Closed walks for free fermions on a graph of six sites and ten bonds

Each site has one fermion mode, and the number of particles is free. Enclose the lowest eigenvalue E₀ of
  (a) H = (−2c₁†c₂ + c₁†c₃ − 2c₂†c₃ − 2c₂†c₄ − 2c₃†c₄ + c₃†c₅ + c₃†c₆ − 2c₄†c₅ − 2c₄†c₆ − 2c₅†c₆ + h.c.)
  (b) H = (−c₁†c₂ − c₁†c₃ − c₂†c₃ − c₂†c₄ + c₃†c₄ − c₃†c₅ − c₃†c₆ + c₄†c₅ + c₄†c₆ + c₅†c₆ + h.c.) + 2c₁†c₁ + c₃†c₃ + c₄†c₄ + c₅†c₅ + c₆†c₆
  (c) H = (−c₁†c₂ − c₁†c₃ − c₂†c₃ − c₂†c₄ − c₃†c₄ − c₃†c₅ − c₃†c₆ − c₄†c₅ − c₄†c₆ + c₅†c₆ + h.c.) + c₁†c₁ + 2c₂†c₂ + 2c₃†c₃ + c₅†c₅ + c₆†c₆

Bounds, including intermediate ones, are rounded outwards (lower ones down, upper ones up). Percentages come from the rounded numbers as printed.

(a) Let T be the one-particle matrix. Filling its negative levels gives E₀ = (tr T − S)/2, with S = tr |T|. S is bounded through the traces of powers of T, which are sums over closed walks. Here tr T = 0. Applied to each site's unit vector, T, T² and T³ give
  site 1: (0, −2, 1, 0, 0, 0), (5, −2, 4, 2, 1, 1), (8, −22, 7, −8, −2, −2)
  site 2: (−2, 0, −2, −2, 0, 0), (−2, 12, 2, 4, 2, 2), (−22, −8, −30, −36, −10, −10)
  site 3: (1, −2, 0, −2, 1, 1), (4, 2, 11, 0, 2, 2), (7, −30, 4, −34, 7, 7)
  site 4: (0, −2, −2, 0, −2, −2), (2, 4, 0, 16, 2, 2), (−8, −36, −34, −16, −36, −36)
  site 5 (and 6, in another order): (0, 0, 1, −2, 0, −2), (1, 2, 2, 2, 9, 5), (−2, −10, 7, −36, −12, −20)
Their squared norms add up to tr T² = 5 + 12 + 11 + 16 + 2·9 = 62, tr T⁴ = 51 + 176 + 149 + 284 + 2·119 = 898 and tr T⁶ = 669 + 2944 + 2219 + 5364 + 2·1993 = 15182. By Hölder's inequality, √((tr T²)³/tr T⁴) ≤ S ≤ √(n tr T²) for n sites. That is √(62³/898) ≤ S ≤ √(6·62), or 16.2910 ≤ S ≤ 19.2874.

By the rows' sums of absolute values, every level has a size x between 0 and 8. Sum over the levels a polynomial that is nonnegative there, and whose only odd power is x:
  (x − 3)²(8 − x)(x + 14) = −x⁴ + 139x² − 726x + 1008, so S ≤ (−898 + 139·62 + 1008·6)/726 = 6884/363 ≤ 18.9642
  (x² − 7x + 11)²(x² + 14x + 60) = x⁶ − 65x⁴ + 2225x² − 7546x + 7260, so S ≤ (15182 − 65·898 + 2225·62 + 7260·6)/7546 ≤ 18.3306
Finally, E₀ = −S/2.

Hence −9.1653 ≤ E₀ ≤ −8.1455, a gap of 13% of the upper bound's depth below the spectrum's mean (at 0). Numerically (uncertified) E₀ ≈ −9.0572, so the upper bound has 89% of the slack.

(b) Here tr T = 6. Applied to each site's unit vector, T, T² and T³ give
  site 1: (2, −1, −1, 0, 0, 0), (6, −1, −2, 0, 1, 1), (15, −4, −9, 1, 4, 4)
  site 2: (−1, 0, −1, −1, 0, 0), (−1, 3, −1, −2, 0, 0), (−4, 4, −5, −6, −1, −1)
  site 3: (−1, −1, 1, 1, −1, −1), (−2, −1, 6, 1, −2, −2), (−9, −5, 14, 4, −9, −9)
  site 4: (0, −1, 1, 1, 1, 1), (0, −2, 1, 5, 2, 2), (1, −6, 4, 12, 8, 8)
  site 5 (and 6): (0, 0, −1, 1, 1, 1), (1, 0, −2, 2, 4, 4), (4, −1, −9, 8, 12, 12)
So tr T² = 6 + 3 + 6 + 5 + 2·4 = 28, tr T⁴ = 43 + 15 + 50 + 38 + 2·41 = 228 and tr T⁶ = 355 + 95 + 480 + 325 + 2·450 = 2155. By Hölder's inequality, √(28³/228) ≤ S ≤ √(6·28), or 9.8122 ≤ S ≤ 12.9615.

Now x ≤ 6:
  (x − 2)²(6 − x)(x + 10) = −x⁴ + 72x² − 256x + 240, so S ≤ (−228 + 72·28 + 240·6)/256 = 807/64 ≤ 12.6094
  (x² − 4x + 3)²(x² + 8x + 19) = x⁶ − 23x⁴ + 235x² − 384x + 171, so S ≤ (2155 − 23·228 + 235·28 + 171·6)/384 = 4517/384 ≤ 11.7631
  x(x − 3)²(6 − x)(2x² + 24x + 81) = −2x⁶ + 117x⁴ − 2349x² + 4374x, so S ≥ (2·2155 − 117·228 + 2349·28)/4374 ≥ 9.9236
Finally, E₀ = (6 − S)/2.

Hence −2.8816 ≤ E₀ ≤ −1.9618, a gap of 19% of the upper bound's depth below the spectrum's mean (at 3). Numerically E₀ ≈ −2.5181, so the upper bound has 60% of the slack.

(c) Here tr T = 7. Applied to each site's unit vector, T, T² and T³ give
  site 1: (1, −1, −1, 0, 0, 0), (3, −2, −2, 2, 1, 1), (7, −7, −9, 2, 2, 2)
  site 2: (−1, 2, −1, −1, 0, 0), (−2, 7, −2, −1, 2, 2), (−7, 19, −12, −9, 7, 7)
  site 3: (−1, −1, 2, −1, −1, −1), (−2, −2, 9, 1, −3, −3), (−9, −12, 27, −1, −16, −16)
  site 4: (0, −1, −1, 0, −1, −1), (2, −1, 1, 4, −1, −1), (2, −9, −1, 2, −7, −7)
  site 5 (and 6): (0, 0, −1, −1, 1, 1), (1, 2, −3, −1, 4, 4), (2, 7, −16, −7, 12, 12)
So tr T² = 3 + 7 + 9 + 4 + 2·4 = 31, tr T⁴ = 23 + 66 + 108 + 24 + 2·47 = 315 and tr T⁶ = 191 + 733 + 1467 + 188 + 2·646 = 3871. By Hölder's inequality, √(31³/315) ≤ S ≤ √(6·31), or 9.7249 ≤ S ≤ 13.6382.

Now x ≤ 7:
  (x − 2)²(7 − x)(x + 11) = −x⁴ + 89x² − 324x + 308, so S ≤ (−315 + 89·31 + 308·6)/324 = 1073/81 ≤ 13.2470
  (x² − 5x + 5)²(x² + 10x + 30) = x⁶ − 35x⁴ + 575x² − 1250x + 750, so S ≤ (3871 − 35·315 + 575·31 + 750·6)/1250 = 12.1368
  x(x − 3)²(7 − x)(13x² + 169x + 600) = −13x⁶ + 934x⁴ − 19953x² + 37800x, so S ≥ (13·3871 − 934·315 + 19953·31)/37800 ≥ 9.9115
Finally, E₀ = (7 − S)/2.

Hence −2.5684 ≤ E₀ ≤ −1.4557, a gap of 22% of the upper bound's depth below the spectrum's mean (at 7/2). Numerically E₀ ≈ −2.0300, so the upper bound has 52% of the slack.